A donor at the edge of a square quantum well

An electron between hard walls at z = 0 and 1 has H = ½p² − 1/r, with r measured from z = 0 on the axis, in effective atomic units. In the continuum, enclose E, the third level with L_z = 0, measured from ½π².

Bounds are rounded outwards (lower ones down, upper ones up), with the costs Δ rounded down, and θ and the lowest K up. Percentages come from the printed bounds, and the one after “at most” is rounded up.

With ρ the distance in the plane, 1/r ≤ 1/ρ gives the two-dimensional level n = 5/2, E ≥ −2/25.

Subband n is sin(nπz). The next six subbands, 2, 3, 4, 5, 6 and 7, cost 3, 8, 15, 24, 35 and 48 times ½π² more than the lowest, or at least Δ = 14.8, 39.4, 74, 118, 172 and 236. Hydrogen's ground state gives ⟨1/r⟩ ≤ √(2⟨K⟩) for the whole kinetic energy K. The ratio of that bound to K's excess over the threshold falls as K grows. So in the higher subbands it is greatest at their lowest K, about 19.8, where it's √39.6/14.8 ≤ θ = 0.43. So 0.57Δ is left after the attraction. Let V(ρ) be the elements of 1/r from the lowest subband, with V₁ the diagonal one. Keeping that subband alone, the planar well of depth V₁ bounds E from above. Completing a square with each higher subband's remaining cost gives the deeper well W = V₁ + ΣV²/(0.57Δ), which bounds it from below. The table shows three of the V. Its W sums five, unrounded, and charges the rest of the variance to the sixth Δ.
ρ | 1/ρ | V₁ | V to 2 | V to 3 | V to 4 | variance of 1/r | W | 0.99/ρ + 0.0011
0.04 | 25.0 | 2.40 | 1.1 | 0.60 | 0.43 | 2.0 | 2.56 | 24.8
0.08 | 12.5 | 2.32 | 0.99 | 0.49 | 0.32 | 1.4 | 2.45 | 12.4
0.2 | 5.00 | 2.04 | 0.67 | 0.22 | 0.11 | 0.51 | 2.09 | 4.95
0.4 | 2.50 | 1.60 | 0.34 | 0.044 | 0.019 | 0.12 | 1.62 | 2.48
0.8 | 1.25 | 1.06 | 0.10 | −0.0053 | 0.0037 | 0.010 | 1.06 | 1.24
2 | 0.500 | 0.484 | 0.010 | −0.0018 | 6.6e-4 | 1.0e-4 | 0.484 | 0.496
3 | 0.333 | 0.328 | 0.0032 | −6.2e-4 | 2.3e-4 | 1.0e-5 | 0.328 | 0.331
7 | 0.143 | 0.142 | 2.6e-4 | −5.4e-5 | 2.0e-5 | 7.1e-8 | 0.142 | 0.143
10 | 0.100 | 0.0999 | 9.0e-5 | −1.9e-5 | 7.1e-6 | 8.5e-9 | 0.0999 | 0.100
30 | 0.0333 | 0.0333 | 3.3e-6 | −7.0e-7 | 2.7e-7 | 1.2e-11 | 0.0333 | 0.0341
The last column is proved to exceed W, so E ≥ −0.0011 − 0.99²/(2·2.5²) ≥ −0.0796. The mean squared separation along z is 1·(1/3 − 0.5/π²) ≈ 0.2827, so far out V₁ ≈ 1/ρ − 0.141/ρ³.

Fine staircases put V₁'s level between −0.062230 and −0.062150, so E ≤ −0.062150. All the V² add up to the variance of 1/r in the lowest subband, so W's sum can stop after a few terms, with the remainder charged to the next Δ:
terms | next Δ | lower | gap/binding | seconds
0 | 14.8 | −0.062444 | 0.47% | 0.7
1 | 39.4 | −0.062423 | 0.44% | 0.7
2 | 74 | −0.062420 | 0.43% | 0.7
3 | 118 | −0.062420 | 0.43% | 0.6
5 | 236 | −0.062420 | 0.43% | 0.6
So one subband misses at most 0.44% of the binding energy, which is taken at the upper bound. The staircases' own error is 30% of the last gap.

The one-subband state has ⟨ρ⟩ ≈ 12.2 and ⟨V₁⟩ ≈ 0.116, and ⟨V²⟩/Δ is 0.0015/14.8 ≈ 1.0e-4 for 2, 1.7e-4/39.4 ≈ 4.3e-6 for 3, 6.1e-5/74 ≈ 8.2e-7 for 4, 2.1e-5/118 ≈ 1.8e-7 for 5 and 1.1e-5/172 ≈ 6.4e-8 for 6 (uncertified).

Moving the donor (at the centre only odd n couple):
its z | θ | lower | upper | gap/binding
0.5 | 0.24 | −0.071854 | −0.071416 | 0.61%
0.375 | 0.43 | −0.071370 | −0.070433 | 1.3%
0.25 | 0.43 | −0.06904 | −0.06791 | 1.7%
0.125 | 0.43 | −0.065484 | −0.064875 | 0.94%
0 | 0.43 | −0.062420 | −0.062150 | 0.43%
−0.25 | 0.43 | −0.058161 | −0.058037 | 0.21%